Barta bounds for the odd (2,4) level of charges 1 and 1 in a plane at R = 8

An electron in ℝ² has H = −½Δ − 1/r_A − 1/r_B in atomic units, with A and B fixed 8 apart. With ξ = (r_A+r_B)/8 and η = (r_B−r_A)/8, the odd (2,4) state is y f(ξ)g(η), y being the coordinate across the axis, where f has 2 nodes and g has 4 nodes. We enclose its energy E without any integral.

Bounds are rounded outwards (lower ones down, upper ones up). Gaps come from the printed bounds.

For E = −(1/32)p², 2r_Ar_B(H−E) acts on fg as the sum of
X = −(ξ²−1)∂² − 3ξ∂ + p²(ξ²−1) − 16ξ and Y = −(1−η²)∂² + 3η∂ + p²(1−η²).
X's third eigenvalue α and Y's fifth β grow with p and cancel at this level, so α + β ≥ 0 at some p proves E ≥ −(1/32)p². Barta's inequality, applied between the nodes, keeps them within the ranges of Xf/f and Yg/g for trial functions with the right numbers of nodes. These ratios have poles unless Xf and Yg vanish at the nodes.

From below, take p = 1.091, t = (ξ−1)/(ξ+1) in [0,1), and f = (ξ+1)^(5.8328) e^(−1.091ξ)h(t). Then Xf/f has the term (2.182×7.3328 − 16)ξ ≥ 0.0001696, and the rest is −21.4764 − 36.9380t − [t(1−t)²h″ + (1.5 + 5.3016t − 11.1656t²)h′]/h. Put h = (t−0.57982)(t−0.74565)exp(∫v dt) with v ≈ 2.8290 − 1.3880t, which makes Xf vanish at 0.57982 and 0.74565. That makes the rest
−21.1211 − 20.3357t + 41.2888t² − 34.1946t³ + 11.7067t⁴ − 1.9267t⁵,
whose turning and end values are −21.1211 at t = 0, −24.5829 at 0.46, −24.3084 at 0.81 and −24.5827 at 1. Adding the ξ term's 0.0001696, α ≥ −24.583.
Put g = (η+0.8125)(η+0.3125)(η−0.3125)(η−0.8125)exp(∫v dη) with v ≈ 0.0974η + 0.0052η³, which makes Yg vanish at −0.8125, −0.3125, 0.3125 and 0.8125. Then Yg/g = 1.1903 − 1.1903η² − (1−η²)(0.0974 + 0.0252η² + 0.0010η⁴ + (3×10⁻⁵)η⁶) + 3η(0.0974η + 0.0052η³) − (−23.5096 − 0.7530η² − 0.0419η⁴), the last bracket coming from differentiating the factor (η+0.8125)(η+0.3125)(η−0.3125)(η−0.8125). That is
24.6025 − 0.0729η² + 0.0818η⁴ + 0.001η⁶ + (3×10⁻⁵)η⁸,
whose turning and end values are 24.6025 at η = 0, 24.5863 at ±0.66 and 24.6124 at ±1. So β ≥ 24.586, α + β ≥ 0.003, and E ≥ −(1/32)(1.091)² ≥ −0.03720. Here and below, coefficients are shown rounded, but each step and value uses the exact ones.

From above, take p = 1.05, and f = (ξ+1)^(6.11) e^(−1.05ξ)h(t). Then Xf/f has the term (2.1×7.61 − 16)ξ ≤ −0.019, and the rest is −21.996 − 40.387t − [t(1−t)²h″ + (1.5 + 6.02t − 11.72t²)h′]/h. Put h = (t−0.614)(t−0.763)exp(∫v dt) with v ≈ 5.169 − 4.412t, which makes Xf vanish at 0.614 and 0.763. That makes the rest
−25.340 − 36.825t + 133.540t² − 167.053t³ + 84.543t⁴ − 19.466t⁵,
whose turning and end values are −25.340 at t = 0, −28.575 at 0.21, −25.898 at 0.66 and −30.602 at 1. Adding the ξ term's −0.019, α ≤ −25.35.
Put g = (η+0.81)(η+0.31)(η−0.31)(η−0.81)exp(∫v dη) with v ≈ 0.028η + 0.0004η³, which makes Yg vanish at −0.81, −0.31, 0.31 and 0.81. Then Yg/g = 1.103 − 1.103η² − (1−η²)(0.028 + 0.002η² + (2×10⁻⁵)η⁴ + (2×10⁻⁷)η⁶) + 3η(0.028η + 0.0004η³) − (−23.860 − 0.222η² − 0.003η⁴)
= 24.935 − 0.771η² + 0.007η⁴ + (2×10⁻⁵)η⁶ + (2×10⁻⁷)η⁸,
which runs from 24.935 at η = 0 to 24.170 at ±1. So β ≤ 24.94, α + β ≤ −0.41, and E ≤ −(1/32)(1.05)² ≤ −0.0344.

At p = 1.091, α's floor −24.583 becomes −26.85 with the node 0.57982 at 0.56982, −33.52 with the node 0.57982 at 0.58982, −51.36 with the node 0.74565 at 0.73565 and −30.15 with the node 0.74565 at 0.75565. At p = 1.091, β's floor 24.586 becomes 17.34 with the node ±0.3125 at ±0.2625, 17.28 with the node ±0.3125 at ±0.3625, 11.33 with the node ±0.8125 at ±0.7625 and 17.83 with the node ±0.8125 at ±0.8625. Without (ξ+1)^(5.8328), Xf/f would fall like −12.727ξ and give no bound.

Tuning p, the nodes and the polynomials in the two exponents, of the listed degrees in t and η, gives these bounds on E. It starts from a fit to the finite-difference results below. The slack is how far the floors lie under α and β at the true p.
degrees | lower | upper | gap/(−E) | slack under α, β | time
2, 4 | −0.0372 | −0.0358 | 3.8% | 0.2, 4×10⁻⁶ | 0.2 s
2, 6 | −0.0372 | −0.0358 | 3.8% | 0.2, <10⁻⁶ | 0.2 s
3, 8 | −0.03698 | −0.03655 | 1.2% | 0.04, <10⁻⁶ | 0.2 s
3, 10 | −0.03698 | −0.03655 | 1.2% | 0.04, <10⁻⁶ | 0.4 s
4, 12 | −0.036956 | −0.036886 | 0.19% | 0.02, <10⁻⁶ | 0.5 s
5, 16 | −0.036941 | −0.036914 | 0.073% | 0.004, <10⁻⁶ | 0.5 s
6, 20 | −0.0369388 | −0.0369318 | 0.019% | 0.002, <10⁻⁶ | 0.7 s

Finite differences, uncertified, give E ≈ −0.0369365 and α = −β ≈ −24.59, with f vanishing at t ≈ 0.583 and 0.747 and g vanishing at η ≈ ±0.313 and ±0.812.